Two bosons in a triple well, in one dimension

Two bosons (ħ = m = 1) move in the continuum on the whole line, in the potential v(x) = −3 exp(−(x + 2.5)²/0.5625) − 3 exp(−x²/0.5625) − 3.5 exp(−(x − 2.5)²/0.5625). They have the Rydberg-dressed repulsion w(r) = 0.5/[1 + r⁶]. E is the lowest level, and E′ the second level.

Bounds, including those on v and orbital energies, are rounded outwards (lower ones down, upper ones up). Tabulated gaps come from the printed numbers.

Cutting the line at ±7 with Neumann conditions can only lower E, and v ≥ −0.001 outside. With one or two particles out there, their repulsion dropped and the rest bounded as below, the energy is at least −2.089 − 0.001 = −2.090 or −2 × 0.001 = −0.002. So a lower bound for |x| < 7 holds on the whole line, up to −2.090.

Inside the cuts, orbitals 1 to 3 have energies of at least −2.089, −1.780, −1.621. Dropping w gives E ≥ −2 × 2.089 = −4.178.

A preliminary trial state gives E ≤ −3.89. Bazley's inequality w ≥ P[P(w + c)⁻¹P]⁻¹P − c holds for any projection P and shift c > 0. If P keeps the orbital products with energy under the cutoff −3.89 + c, all others stay at or above −3.89, and a finite matrix gives the bound. For the orbitals (1,1) alone, ⟨w⟩ ≈ 0.388 would become 1/2.304 − 0.15 ≈ 0.284 at c = 0.15. The cutoff −3.74 keeps (1,1) and (1,2), where 1/(w + 0.15) ≈ [[2.304, −0.838], [−0.838, 6.134]]. From unrounded entries and orbital energies, H becomes [[−3.870, 0.062], [0.062, −3.846]], which gives −3.922. The best trial state's main configurations in the first eight orbitals have these uncertified weights.
orbitals | energy | in that matrix's lowest state | in the best trial state
(1,2) | −2.089 − 1.780 = −3.869 | 0.4067 | 0.5744
(1,1) | −2 × 2.089 = −4.178 | 0.5933 | 0.4103
(1,3) | −2.089 − 1.621 = −3.710 | left out | 0.0061
(2,2) | −2 × 1.780 = −3.560 | left out | 0.0043
(2,3) | −1.780 − 1.621 = −3.401 | left out | 0.0031
(3,3) | −2 × 1.621 = −3.242 | left out | 0.0013
all others | – | under 0.0005 | 0.0005

Rayleigh–Ritz with walls at ±7 gives upper bounds, and gaps are relative to w's effect, 0.279.
c | cutoff | Neumann states | lower | upper | gap | time
0.15 | −3.74 | 2 | −3.922 | −3.890 | 11% | 90 ms
1.5 | −2.39 | 6 | −3.9003 | −3.8972 | 1.1% | 90 ms
3 | −0.89 | 22 | −3.8992 | −3.8980 | 0.43% | 0.097 s
5 | 1.11 | 53 | −3.89883 | −3.89862 | 0.075% | 0.10 s
10 | 6.11 | 137 | −3.898773 | −3.898734 | 0.014% | 0.15 s
30 | 26.11 | 462 | −3.8987567 | −3.8987525 | 0.0015% | 0.56 s
At the fixed cutoff 6.11, c = 0.5 gives −3.899209, c = 5 gives −3.898808, c = 10 gives −3.898773 and c = 11 gives only the omitted states' 6.11 − 11 = −4.89. Altogether −3.8987567 ≤ E ≤ −3.8987525. Even without w, the enclosures of the orbital energies would leave a gap of 1.9×10⁻⁶.

The same method encloses the other states.
state | bound without w (inside the cuts) | main orbitals and weight | lower | upper | minus E
second level | −3.869 | (1,1), 36% | −3.7791725 | −3.7791666 | [0.1195800, 0.1195901]
third level | −3.710 | (1,3), 66% | −3.6266880 | −3.6266807 | [0.2720645, 0.2720760]

Other repulsions give:
w | E | E′ − E
0.05/[1 + r⁶] | [−4.13791, −4.13790] | [0.27450, 0.27453]
0.125/[1 + r⁶] | [−4.08209, −4.08208] | [0.22526, 0.22529]
0.25/[1 + r⁶] | [−3.99735, −3.99734] | [0.15518, 0.15520]
0.75/[1 + r⁶] | [−3.87479, −3.87478] | [0.14430, 0.14432]